Lowest energy at 3 flux quanta per cell in an oblique lattice with plane group p1

A spinless charge in the infinite plane has H = (−i∇ − A)² + V, with

V = 0.2 C₁ + 0.2 C₂ + 0.2 C₃
C₁ = cos x
C₂ = sin y
C₃ = cos(x + y)

The coordinates are the phases bᵢ·r of the cell's reciprocal basis, so ∇² = ∂x² + 0.5∂x∂y + 2∂y², with energies in units of ħ²b₁²/2m. Reciprocal vectors G = (h, j) have integer entries, and |G|² = h² + 0.5hj + 2j². Lengths are in units of 1/b₁. The field B = curl A is uniform, and B times the cell's area is 2π × 3. Bound the bottom E₀ of the spectrum.

Bounds are rounded outwards (lower ones down, upper ones up) unless marked ≈, and the factors exp(−X/2) and √(1 − exp(−X)) below are rounded up. Percentages come from the printed numbers.

The cell's area is 4π²/√1.9375, so B ≈ 0.6646029, and without V the Landau levels are (2n + 1)B. Term by term V ≥ −(0.2×1 + 0.2×1 + 0.2×1) = −0.6, and subdividing the cell proves V ≥ v = −0.52. Hence E₀ ≥ B + v ≥ 0.144. By the diamagnetic inequality, E₀ is also at least its value with no field, which plane waves put above −0.036. To mix the two, let K = (−i∇ − A)² ≥ B and write H = 0.8K + (0.2K + V). The bracket is at least the bottom of −0.2∇² + V, which plane waves put above −0.155. So E₀ ≥ 0.8B − 0.155 ≥ 0.376, better than either.

Let P project on the lowest Landau level. It turns a wave exp(iG·r) into exp(−X/2) times a unitary, with X = |G|²/2B. These are the waves of V and V²:

wave | G² | sum of coefficients' sizes ≤ | X | exp(−X/2) ≤
C₁ | 1 | 1 | 0.752 | 0.687
C₂ | 2 | 1 | 1.5047 | 0.472
C₃ | 3.5 | 1 | 2.63 | 0.269
C₄ = sin x | 1 | 1 | 0.752 | 0.687
C₅ = cos y | 2 | 1 | 1.505 | 0.472
C₆ = sin(x − y) | 2.5 | 1 | 1.88 | 0.391
C₇ = sin(x + y) | 3.5 | 1 | 2.63 | 0.269
C₈ = cos 2x | 4 | 1 | 3.01 | 0.223
C₉ = cos(2x + y) | 7 | 1 | 5.27 | 0.072
C₁₀ = cos 2y | 8 | 1 | 6.02 | 0.050
C₁₁ = sin(x + 2y) | 10 | 1 | 7.52 | 0.024
C₁₂ = cos(2x + 2y) | 14 | 1 | 10.5 | 0.006

So ‖PVP‖ ≤ 0.2×0.687 + 0.2×0.472 + 0.2×0.269 = 0.2856. Each wave leaks out of the level with amplitude √(1 − exp(−X)), so the squared coupling to higher levels is at most (0.2×0.728 + 0.2×0.882 + 0.2×0.964)² ≤ 0.266. It's also at most ‖PV²P‖, and
V² = 0.06 − 0.04 C₄ + 0.04 C₅ − 0.04 C₆ + 0.04 C₇ + 0.02 C₈ + 0.04 C₉ − 0.02 C₁₀ + 0.04 C₁₁ + 0.02 C₁₂
makes that at most 0.06 + 0.04×0.687 + 0.04×0.472 + 0.04×0.391 + 0.04×0.269 + 0.02×0.223 + 0.04×0.072 + 0.02×0.05 + 0.04×0.024 + 0.02×0.006 ≤ 0.143. The two blocks of H are at least B − 0.2856 ≥ 0.3790 and 3B + v ≥ 1.4738. The 2×2 matrix with that diagonal and squared coupling 0.143 gives E₀ ≥ 0.261, which is no improvement. From above, the level's Gaussian state damps each wave by exp(−X). Centred at (1, 5/3)π, where C₁ ≈ −1.00, C₂ ≈ −0.87 and C₃ ≈ −0.50, it gives E₀ ≤ 0.525.

The unitaries for (1, 0) and (0, 1) commute up to exp(±2πi × 1/3), so they reduce to 3×3 clock and shift matrices, times phases exp(iθ₁) and exp(iθ₂). Now let P keep N levels. At each θ, Ritz's method gives an upper bound. Any E < (2N + 1)B + v is a lower one if no eigenvalue falls below it on subtracting [PV²P − (PVP)²]/[(2N + 1)B + v − E] (Schur). The best state's energy is stationary in θ, so a grid of half-spacing δ misses it by at most ½Σ|V(G)|(|h| + |j|)²δ² ≈ 0.600δ², an allowance that the lower bounds include.

N | (2N + 1)B + v | E₀ ≥ | E₀ ≤ | width/(B − E₀) | allowance for θ | time
1 | 1.47 | 0.451 | 0.498 | 25% | 0.00023 | 0.2 s
2 | 2.80 | 0.473 | 0.488 | 8.0% | 0.00023 | 0.2 s
4 | 5.46 | 0.4775 | 0.4795 | 1.1% | 2.5×10⁻⁵ | 0.2 s
8 | 10.78 | 0.477903 | 0.477956 | 0.028% | 2.5×10⁻⁵ | 0.4 s
20 | 26.73 | 0.477905 | 0.477931 | 0.014% | 2.5×10⁻⁵ | 1.1 s

So 0.477905 ≤ E₀ ≤ 0.477931, and the lattice lowers the energy by between 0.186671 and 0.186698. The lowest level's upper bound alone finds 89% of the proved 0.186671. At other fields:

flux quanta | B | E₀ | B − E₀
0 | 0 | [−0.036, −0.035] | [0.035, 0.036]
2 | 0.4431 | [0.291, 0.292] | [0.151, 0.153]
3 | 0.6646029 | [0.477905, 0.477931] | [0.186671, 0.186698]
6 | 1.3292 | [1.051, 1.053] | [0.276, 0.279]